Weighted clusters for the spin-1/2 Heisenberg model on a four-coordinated tetragonal net, J = (1, 0.2)

Spins 1/2 sit on an infinite four-coordinated tetragonal net. Its 3D cell has four sites (A1 to A4), and A4(0,1,−1) is A4 shifted by (0,1,−1) cells. Each cell's eight bonds form two symmetry classes:
class 1, J₁ = 1: A1–A2, A1–A4(0,1,−1), A2–A3(0,1,1), A3–A4(0,0,1) (making chains)
class 2, J₂ = 0.2: A1–A2(−1,0,−1), A1–A4, A2–A3, A3–A4(1,0,0) (making chains)
H = Σ J Sᵢ·Sⱼ counts each bond once, with ħ = 1. Bound the ground-state energy per site, e.

Bounds are rounded outwards (lower ones down, upper ones up). Unless stated otherwise, gaps and percentages come from the printed numbers.

Let c₁, c₂ be the means of ⟨S·S⟩ over each class. Then e = c₁ + 0.2 c₂. Adding angular momenta shows 2c₁ ≥ −1 on a two-arm star (A1, A2, A4(0,1,−1)) and 2c₁ + c₂ ≥ −5/4 on a three-arm star (A1, A2, A4, A4(0,1,−1)). Multiplying by 0.3 and 0.2 and summing gives e ≥ −0.5500.

Any state bounds e from above. These repeat a unit along the given cell vectors, perhaps with commuting or disjoint gates on top, so that interval arithmetic can evaluate them on the infinite lattice.
optimized unit | repeated by | e ≤
four unentangled spins | (1,0,0) (0,1,0) (0,0,1) | −0.3 + 10⁻⁶
four spins with 8 commuting gates exp(−iθSᶻSᶻ), one a bond, in local axes | (1,0,0) (0,1,0) (0,0,1) | −0.4349
one 16-site cluster | (1,1,−1) (1,0,1) (1,−1,−1) | −0.4440
one 16-site cluster joined by one 4-site gate | (1,1,−2) (1,0,1) (0,1,1) | −0.4529

For Anderson's cluster bound, spread one cell's total couplings, 4 for c₁ and 0.8 for c₂, over the matching terms in a cluster, to make an operator W. Averaged over its symmetry copies, ⟨W⟩ = 4e in the ground state, so e ≥ λ/4 for its lowest eigenvalue λ. The weights can be tuned, and other terms added with weights that cancel over equivalent places, since neither changes that average. These are five of 46 clusters tried with tuned weights, each the best trade-off of bound and simplicity in its size range, except V, picked as a weaker contrast:
I, A1 with its four neighbours: A1, A4, A2(−1,0,−1), A2, A4(0,1,−1)
II, A1 with its four neighbours and two further sites: A1, A4, A2(−1,0,−1), A2, A4(0,1,−1), A3(0,1,1), A3(0,1,−2)
III, a class-1 bond with its six neighbours and two further sites: A1, A2, A3, A4, A1(1,0,1), A2(−1,0,−1), A3(0,1,1), A4(0,1,−1), A3(0,1,−2), A4(0,1,2)
IV, A1 with its four neighbours and eight further sites: A1, A4, A2(−1,0,−1), A2, A4(0,1,−1), A3(0,0,−1), A3(−1,1,0), A3, A3(−1,1,−1), A1(−1,0,−1), A1(0,−1,1), A3(0,1,1), A3(0,1,−2)
V, A1 with its four neighbours and eight further sites: A1, A4, A2(−1,0,−1), A2, A4(0,1,−1), A3(0,0,−1), A3(−1,1,0), A3(−1,0,0), A3(−1,0,−1), A1(1,0,1), A1(0,1,−1), A3(0,1,1), A3(0,1,−2)

The table has certified lower bounds on e, with the number of free weights in brackets. The gap is from a row's best bound to the best trial state's energy, relative to that energy's magnitude, 0.4529.
cluster | sites | bonds by class | equal weights | tuned weights | added pair terms | added four-site terms | gap | seconds
I | 5 | 2+2 | −0.5242 | none free | none free | none free | 16% | <0.1
II | 7 | 4+2 | −0.5498 | −0.5040 (1) | −0.5038 (2) | none free | 11% | <0.1
III | 10 | 5+4 | −0.5296 | −0.4925 (3) | −0.4886 (9) | −0.4886 (57) | 7.9% | 0.7
IV | 13 | 8+4 | −0.5156 | −0.4906 (4) | −0.4840 (12) | not run | 6.9% | 2
V | 13 | 6+6 | −0.5841 | −0.4956 (4) | −0.4855 (12) | not run | 7.2% | 2
On IV, tuned weights close 40% of the gap from −0.5156 and added pair terms 11%.

Number the sites of IV from 1 to 13. Each row's terms share its weight evenly.
for | terms | equal weight | mean in a ground state of that W | tuned weight
c₁ | 1–4, 1–5 | 1 | −0.359 | 2.6
c₁ | 2–6, 3–7 | 1 | −0.494 | 0.2
c₁ | 2–11, 3–10 | 1 | −0.494 | 0.2
c₁ | 4–12, 5–13 | 1 | −0.565 | 1
c₂ | 1–2, 1–3 | 0.4 | −0.141 | 0.6
c₂ | 4–8, 5–9 | 0.4 | −0.234 | 0.2
Equal weights let c₁ be −0.565 on 4–12 but −0.359 on the equivalent 1–4. Tuning gives these two terms the weights 0.50 and 1.3, and both means become −0.459 in a mixture of the tuned W's lowest states. For total Sᶻ = 1/2, 3/2, 5/2, 7/2, 9/2, W's lowest levels are −1.9625, −1.9625, −1.9625, −1.7900, −1.5928, and no other sector goes below the least of them. With these rounded weights, interval Cholesky factorization proves W ≥ −1.9625, so e ≥ −0.4907. The table's −0.4906 comes from a separate certificate, with the weights tuned to seven decimals.

That optimum still tells apart operators that the lattice makes equivalent. Added terms equalize the sets (a), (b) and (c) in turn, each the best of up to four tried, using five of the eight further free weights.
set | added terms | mean just before its turn | weight
(a) | S·S on 1–10, 1–11 | 0.117 | −0.14
(a) | S·S on 2–5, 3–4 | 0.130 | −0.12
(a) | S·S on 8–12, 9–13 | 0.197 | 0.26
(b) | S·S on 2–12, 3–13 | −0.202 | −0.14
(b) | S·S on 4–9, 5–8 | −0.109 | 0.14
(c) | S·S on 1–12, 1–13 | 0.210 | −0.29
(c) | S·S on 4–5 | 0.211 | 0.14
(c) | S·S on 6–11, 7–10 | 0.249 | 0.15
The six earlier weights are now 2.62, 0.19, 0.18, 1.01, 0.43, 0.37. With this rounding, W ≥ −1.9368, so e ≥ −0.4842, a gain of 0.0065. With unrounded weights, the three steps bring 60%, 25% and 15% of the gain. The table's −0.4840 comes from a separate certificate, with all twelve free weights tuned to seven decimals.

The best lower bound is the table's entry for IV with added pair terms, whose certificate isn't printed. So −0.4840 ≤ e ≤ −0.4529, which is 0.1529 to 0.1840 below the unentangled state's −0.3. Quantum Monte Carlo on 1152 sites at temperature 1/40 gives an uncertified −0.4572 ± 0.0001, 86% of the way from the lower bound to the upper.
uncertified mean | optimum of cluster IV | best trial state | difference × coefficient in e
c₁ | −0.4547 | −0.4346 | 0.0201
c₂ | −0.1462 | −0.0919 | 0.0109
The last column adds up to 0.0310, which differs from cluster IV's gap of 0.0311 owing to rounding.

Retuning cluster IV, without added terms, at other values of J₂ gives these bounds, beside its uncertified means:
J₂ | e ≥ | c₁ | c₂
−0.4 | −0.5172 | −0.45 | 0.16
−0.2 | −0.4876 | −0.46 | 0.13
0 | −0.4672 | −0.47 | 0.02
0.4 | −0.5308 | −0.43 | −0.24
0.6 | −0.5871 | −0.40 | −0.32
1 | −0.7324 | −0.33 | −0.40
Used as a trial state at another J₂, the original ground state has energy e + (c₂)(J₂ − 0.2), which can't be below that row's bound. Since e ≤ −0.4529, J₂ = 0.6 gives c₂ ≥ (−0.5871 + 0.4529)/0.4 ≥ −0.336 and J₂ = 0 gives c₂ ≤ (−0.4672 + 0.4529)/(−0.2) ≤ 0.072.